A contact force in a linear-plus-quartic potential

(a) A particle on the line has H = −d²/dx² − (1/2)δ(x) + V with V = x⁴/4 + |x|/4 (ħ²/2m = 1). Enclose its lowest energy E₀.
(b) As in (a), with V = x⁴ + |x|/4.
(c) As in (a), with V = 9x⁴ + |x|/4.

Bounds are rounded outwards (lower ones down, upper ones up). Gaps and percentages come from the rounded numbers as printed.

(a) The ground state is even, so work on x > 0. The energy is ∫(ψ′² + Vψ²) − (1/4)ψ(0)². Completing the square with any W gives ∫((ψ′ + Wψ)² + Uψ²), with U = V + W′ − W², plus a boundary term. The boundary term is (W(0) − 1/4)ψ(0)², so W(0) = 1/4 gives E₀ ≥ inf U.

For W = 1/4, U = x⁴/4 + x/4 − 1/16, and
  U + 1/16 = x⁴/4 + x/4 ≥ 0
so E₀ ≥ −1/16 > −0.063.

With W = 1/4 + ax, inf U is largest near a = 0.530. For W = 1/4 + x/2, U = x⁴/4 + x/4 + 1/2 − (x²/4 + x/4 + 1/16), and
  U − 3/8 = x⁴/4 − x²/4 + 1/16 = (1/4)(x² − 1/2)² ≥ 0
so E₀ ≥ 3/8 = 0.375.

With W = 1/4 + ax + bx², inf U is largest near a = 0.529 and b = 0.162. For W = 1/4 + 21x/40 + 7x²/40, U = x⁴/4 + x/4 + 7x/20 + 21/40 − (49x⁴/1600 + 147x³/800 + 581x²/1600 + 21x/80 + 1/16), and
  U − 37/80 = x(x − 1)²(351x/1600 + 791/6400) + (841/6400)x(x − 37/29)² ≥ 0
so E₀ ≥ 37/80 > 0.462.

Upper bound. In this form of the energy a trial state needs no condition at 0. Take ψ = (1 + 7x/3)φ with φ = e^(−2x), so that ψ′/φ = 1/3 − 14x/3. Averaging over the normalized φ², ⟨xⁿ⁺¹⟩/⟨xⁿ⟩ = (n + 1)/4, so ⟨x⟩ = 1/4, ⟨x²⟩ = 1/8, ⟨x³⟩ = 3/32, ⟨x⁴⟩ = 3/32, ⟨x⁵⟩ = 15/128 and ⟨x⁶⟩ = 45/256. Then
  norm = ⟨49x²/9 + 14x/3 + 1⟩ = 49/72 + 7/6 + 1 = 205/72
  kinetic = ⟨196x²/9 − 28x/9 + 1/9⟩ = 49/18 − 7/9 + 1/9 = 37/18
  potential = ⟨49x⁶/36 + 7x⁵/6 + x⁴/4 + 49x³/36 + 7x²/6 + x/4⟩ = 245/1024 + 35/256 + 3/128 + 49/384 + 7/48 + 1/16 = 753/1024
Also ψ(0)²/∫φ² = 4, so E₀ ≤ (37/18 + 753/1024 − 1)/(205/72) = 3301/5248 < 0.630.

Take ψ = (1 + 2x + 7x²/2)φ with φ = e^(−5x/2), so that ψ′/φ = −35x²/4 + 2x − 1/2. Averaging over the normalized φ², ⟨xⁿ⁺¹⟩/⟨xⁿ⟩ = (n + 1)/5, so ⟨x⟩ = 1/5, ⟨x²⟩ = 2/25, ⟨x³⟩ = 6/125, ⟨x⁴⟩ = 24/625, ⟨x⁵⟩ = 24/625, ⟨x⁶⟩ = 144/3125, ⟨x⁷⟩ = 1008/15625 and ⟨x⁸⟩ = 8064/78125. Then
  norm = ⟨49x⁴/4 + 14x³ + 11x² + 4x + 1⟩ = 294/625 + 84/125 + 22/25 + 4/5 + 1 = 2389/625
  kinetic = ⟨1225x⁴/16 − 35x³ + 51x²/4 − 2x + 1/4⟩ = 147/50 − 42/25 + 51/50 − 2/5 + 1/4 = 213/100
  potential = ⟨49x⁸/16 + 7x⁷/2 + 11x⁶/4 + 65x⁵/16 + 15x⁴/4 + 11x³/4 + x² + x/4⟩ = 24696/78125 + 3528/15625 + 396/3125 + 39/250 + 18/125 + 33/250 + 2/25 + 1/20 = 384569/312500
Also ψ(0)²/∫φ² = 5, so E₀ ≤ (213/100 + 384569/312500 − 5/4)/(2389/625) < 0.553.

So 0.462 ≤ E₀ ≤ 0.553, a gap of 15% of the height above the sum of min V and the bare contact level (0.591). Numerically (uncertified) E₀ ≈ 0.5281. On the same scale the lower bounds −0.063, 0.375 and 0.462 miss it by 100%, 26% and 11%, and the upper bounds 0.630 and 0.553 by 17% and 4.2%.

(b) The boundary term is (W(0) − 1/4)ψ(0)², so W(0) = 1/4 gives E₀ ≥ inf U.

For W = 1/4, U = x⁴ + x/4 − 1/16, and
  U + 1/16 = x⁴ + x/4 ≥ 0
so E₀ ≥ −1/16 > −0.063.

With W = 1/4 + ax, inf U is largest near a = 0.831. For W = 1/4 + 2x/3, U = x⁴ + x/4 + 2/3 − (4x²/9 + x/3 + 1/16), and
  U − 1/2 = x⁴ − 4x²/9 − x/12 + 5/48 = (x − 1/2)²(x² + x + 7/24) + (1/72)(x − 3/2)² ≥ 0
so E₀ ≥ 1/2 = 0.5.

With W = 1/4 + ax + bx², inf U is largest near a = 0.796 and b = 0.376. For W = 1/4 + 4x/5 + 9x²/25, U = x⁴ + x/4 + 18x/25 + 4/5 − (81x⁴/625 + 72x³/125 + 41x²/50 + 2x/5 + 1/16), and
  U − 18/25 = (x − 5/6)²(544x²/625 + 328x/375 + 63/2500) + 61x²/7500 + 31x/6750 ≥ 0
so E₀ ≥ 18/25 = 0.72.

Upper bound. Take ψ = (1 + 2x)φ with φ = e^(−2x), so that ψ′/φ = −4x. Averaging over the normalized φ², ⟨xⁿ⁺¹⟩/⟨xⁿ⟩ = (n + 1)/4, so ⟨x⟩ = 1/4, ⟨x²⟩ = 1/8, ⟨x³⟩ = 3/32, ⟨x⁴⟩ = 3/32, ⟨x⁵⟩ = 15/128 and ⟨x⁶⟩ = 45/256. Then
  norm = ⟨4x² + 4x + 1⟩ = 1/2 + 1 + 1 = 5/2
  kinetic = ⟨16x²⟩ = 2
  potential = ⟨4x⁶ + 4x⁵ + x⁴ + x³ + x² + x/4⟩ = 45/64 + 15/32 + 3/32 + 3/32 + 1/8 + 1/16 = 99/64
Also ψ(0)²/∫φ² = 4, so E₀ ≤ (2 + 99/64 − 1)/(5/2) = 163/160 < 1.019.

Take ψ = (1 + 5x/2 + 5x²)φ with φ = e^(−3x), so that ψ′/φ = −15x² + 5x/2 − 1/2. Averaging over the normalized φ², ⟨xⁿ⁺¹⟩/⟨xⁿ⟩ = (n + 1)/6, so ⟨x⟩ = 1/6, ⟨x²⟩ = 1/18, ⟨x³⟩ = 1/36, ⟨x⁴⟩ = 1/54, ⟨x⁵⟩ = 5/324, ⟨x⁶⟩ = 5/324, ⟨x⁷⟩ = 35/1944 and ⟨x⁸⟩ = 35/1458. Then
  norm = ⟨25x⁴ + 25x³ + 65x²/4 + 5x + 1⟩ = 25/54 + 25/36 + 65/72 + 5/6 + 1 = 841/216
  kinetic = ⟨225x⁴ − 75x³ + 85x²/4 − 5x/2 + 1/4⟩ = 25/6 − 25/12 + 85/72 − 5/12 + 1/4 = 223/72
  potential = ⟨25x⁸ + 25x⁷ + 65x⁶/4 + 45x⁵/4 + 29x⁴/4 + 65x³/16 + 5x²/4 + x/4⟩ = 875/1458 + 875/1944 + 325/1296 + 25/144 + 29/216 + 65/576 + 5/72 + 1/24 = 85513/46656
Also ψ(0)²/∫φ² = 6, so E₀ ≤ (223/72 + 85513/46656 − 3/2)/(841/216) < 0.881.

So 0.720 ≤ E₀ ≤ 0.881, a gap of 18% of the height above the sum of min V and the bare contact level (0.893). Numerically (uncertified) E₀ ≈ 0.8308. On the same scale the lower bounds −0.063, 0.500 and 0.720 miss it by 100%, 37% and 12%, and the upper bounds 1.019 and 0.881 by 21% and 5.6%.

(c) The boundary term is (W(0) − 1/4)ψ(0)², so W(0) = 1/4 gives E₀ ≥ inf U.

For W = 1/4, U = 9x⁴ + x/4 − 1/16, and
  U + 1/16 = 9x⁴ + x/4 ≥ 0
so E₀ ≥ −1/16 > −0.07.

With W = 1/4 + ax, inf U is largest near a = 1.78. For W = 1/4 + 2x, U = 9x⁴ + x/4 + 2 − (4x² + x + 1/16), and
  U − 13/12 = 9x⁴ − 4x² − 3x/4 + 41/48 = 9(x² − 1/4)² + (1/2)(x − 3/4)² + 1/96 ≥ 0
so E₀ ≥ 13/12 > 1.08.

With W = 1/4 + ax + bx², inf U is largest near a = 1.66 and b = 1.20. For W = 1/4 + 5x/3 + 7x²/6, U = 9x⁴ + x/4 + 7x/3 + 5/3 − (49x⁴/36 + 35x³/9 + 121x²/36 + 5x/6 + 1/16), and
  U − 63/40 = x(x − 3/5)²(275x/36 + 95/18) + (2/9)(x − 27/80)² + 37/9600 ≥ 0
so E₀ ≥ 63/40 > 1.57.

Upper bound. Take ψ = (1 + 3x)φ with φ = e^(−3x), so that ψ′/φ = −9x. Averaging over the normalized φ², ⟨xⁿ⁺¹⟩/⟨xⁿ⟩ = (n + 1)/6, so ⟨x⟩ = 1/6, ⟨x²⟩ = 1/18, ⟨x³⟩ = 1/36, ⟨x⁴⟩ = 1/54, ⟨x⁵⟩ = 5/324 and ⟨x⁶⟩ = 5/324. Then
  norm = ⟨9x² + 6x + 1⟩ = 1/2 + 1 + 1 = 5/2
  kinetic = ⟨81x²⟩ = 9/2
  potential = ⟨81x⁶ + 54x⁵ + 9x⁴ + 9x³/4 + 3x²/2 + x/4⟩ = 5/4 + 5/6 + 1/6 + 1/16 + 1/12 + 1/24 = 39/16
Also ψ(0)²/∫φ² = 6, so E₀ ≤ (9/2 + 39/16 − 3/2)/(5/2) = 87/40 < 2.18.

So 1.57 ≤ E₀ ≤ 2.18, a gap of 33% of the height above the sum of min V and the bare contact level (1.87). Numerically (uncertified) E₀ ≈ 1.805. On the same scale the lower bounds −0.07, 1.08 and 1.57 miss it by 100%, 39% and 13%, and the upper by 20%.